Relaxation rate of a kinetically constrained three-state chain

In equilibrium the sites of an infinite chain independently hold 0, 1 or 2, with probabilities 1/6, 1/2 and 1/3. Site i is redrawn at rate 1 in the surroundings 0·1, 0·2, 1·0, 1·1, 2·0, 2·1 (the dot is site i), and is frozen otherwise. Bound the generator's gap Δ.

All bounds are rounded outwards (lower ones down, upper ones up). The percentage width comes from the printed bounds.

Minus the generator is H = Σhᵢ, where hᵢ = g(1 − average over site i), and the rate g depends on the context, which is written with a dot for that site. A site with 1 on its right is always mobile, so that string can spread to free any site, and only constants are invariant.

On 2 free sites (in parentheses) between fixed ones, the slowest blocks of H are
0(00,01,02,11,12,21,22)2: [[5,−3,−2,0,0,0,0], [−1,8,−2,−3,0,−2,0], [−1,−3,9,0,−3,0,−2], [0,−1,0,3,0,−2,0], [0,0,−1,0,3,0,−2], [0,−1,0,−3,0,4,0], [0,0,−1,0,−3,0,4]]/6, characteristic polynomial x(x − 1)²(36x² − 72x + 31)(6x² − 12x + 1), eigenvalues 0, (6 − √30)/6, (6 − √5)/6, 1 (×2), (6 + √5)/6, …
1(00,01,02,10,11,20,21)2 (and 1 more with this spectrum): [[10,−3,−2,−3,0,−2,0], [−1,8,−2,0,−3,0,−2], [−1,−3,4,0,0,0,0], [−1,0,0,3,0,−2,0], [0,−1,0,0,3,0,−2], [−1,0,0,−3,0,4,0], [0,−1,0,0,−3,0,4]]/6, characteristic polynomial x(x − 1)²(18x² − 36x + 13)(6x² − 12x + 1), eigenvalues 0, (6 − √30)/6, (6 − √10)/6, 1 (×2), (6 + √10)/6, …

Upper bounds. A test function Σₓe^(ikx)uₓ gives Δ ≤ f/S, its Dirichlet form over its variance, per site. Below, [w] is 1 where the string w occurs and 0 elsewhere. For u = [222] at k = 0, f sums probability × rate × |change|² over one direction of each move that contributes: 0(2→0)22 1/162 × 1/6 × 1; 0(2→1)22 1/162 × 1/2 × 1; 22(2→0)0 1/162 × 1/6 × 1; 22(2→0)1 1/54 × 1/6 × 1; 22(2→1)0 1/162 × 1/2 × 1; 22(2→1)1 1/54 × 1/2 × 1. S is the Fourier sum of the covariances at all distances. The best few distinct bounds from each length of string, with k the best multiple of π/2 or π/3 for each u:
u | mean | covariance at distance 0, 1, … | k | S | f | Δ ≤
[0] | 1/6 | 5/36 | 0 | 5/36 | 125/1296 | 25/36
[12] | 1/6 | 5/36, −1/36 | π | 7/36 | 19/216 | 19/42
[22] | 1/9 | 8/81, 2/81 | 0 | 4/27 | 5/81 | 5/12
[122] | 1/18 | 17/324, −1/324, −1/324 | π/2 | 19/324 | 19/648 | 1/2
[222] | 1/27 | 26/729, 8/729, 2/729 | 0 | 46/729 | 5/243 | 15/46
Optimizing u on 1, 2, 3, 4, 5 sites (2, 6, 18, 54, 162 parameters, 0.1 s) gives Δ ≤ 25/36, 0.356, 0.253, 0.208, 0.182 at k = 0.

Lower bounds. Let εₘ be the least nonzero level of m consecutive terms with the worst fixed boundary. Terms more than 1 apart commute, so their products are ≥ 0, and ‖h‖ ≤ 1. Squaring the block and adding its translates, as Knabe did, then gives Δ ≥ (mεₘ − 1)/(m − 1), which no length below makes positive. More flexibly, a semidefinite program makes Σᵢⱼhᵢhⱼ/(m − |i − j|) − γΣhᵢ/m + Y⊗1 − 1⊗Y ≥ 0 on the block, where Y acts on the excited states of m − 1 terms, within each class of strings that they connect. Over all translates Y cancels and only distant products are missing, so H² ≥ γH and Δ ≥ γ.
m | largest matrix | εₘ ≥ | that boundary | unknowns in Y | γ | seconds
2 | 9 | 0.0871 | 0…2 | 18 | fails (≈ −0.31) | 0.03
3 | 27 | 0.0114 | 0…2 | 255 | fails (≈ −0.030) | 0.1
4 | 81 | 0.00854 | 0…2 | 2934 | 0.00249 | 7
5 | 243 | 0.00712 | 0…2 | – | not run | 0.3

What mattered at m = 4. Each version of that inequality is limited by a worst block state (uncertified), whose products at distance 0, 1, … add up to about the best γ, in units of its energy. With Y = 0 it has 7, 46, 43, 4% of its energy on successive terms, whereas Y forces equal shares.
version | % of its energy in the leading contexts | products by distance | γ
Y = 0 | 0·2: 79, 0·1: 20, the rest: 1 | 1.000, −1.321, 0.002, ≈0 | none
no products beyond distance 1 | 0·2: 71, 1·0: 16, 2·0: 10, 1·1: 1, the rest: 2 | 1.000, −1.200 | none
full | 0·2: 74, 1·0: 13, 2·0: 9, 1·1: 2, the rest: 2 | 1.0000, −1.1481, 0.1394, 0.0112 | 0.00249

So 0.00249 ≤ Δ ≤ 0.182, a width of 99% of the upper bound.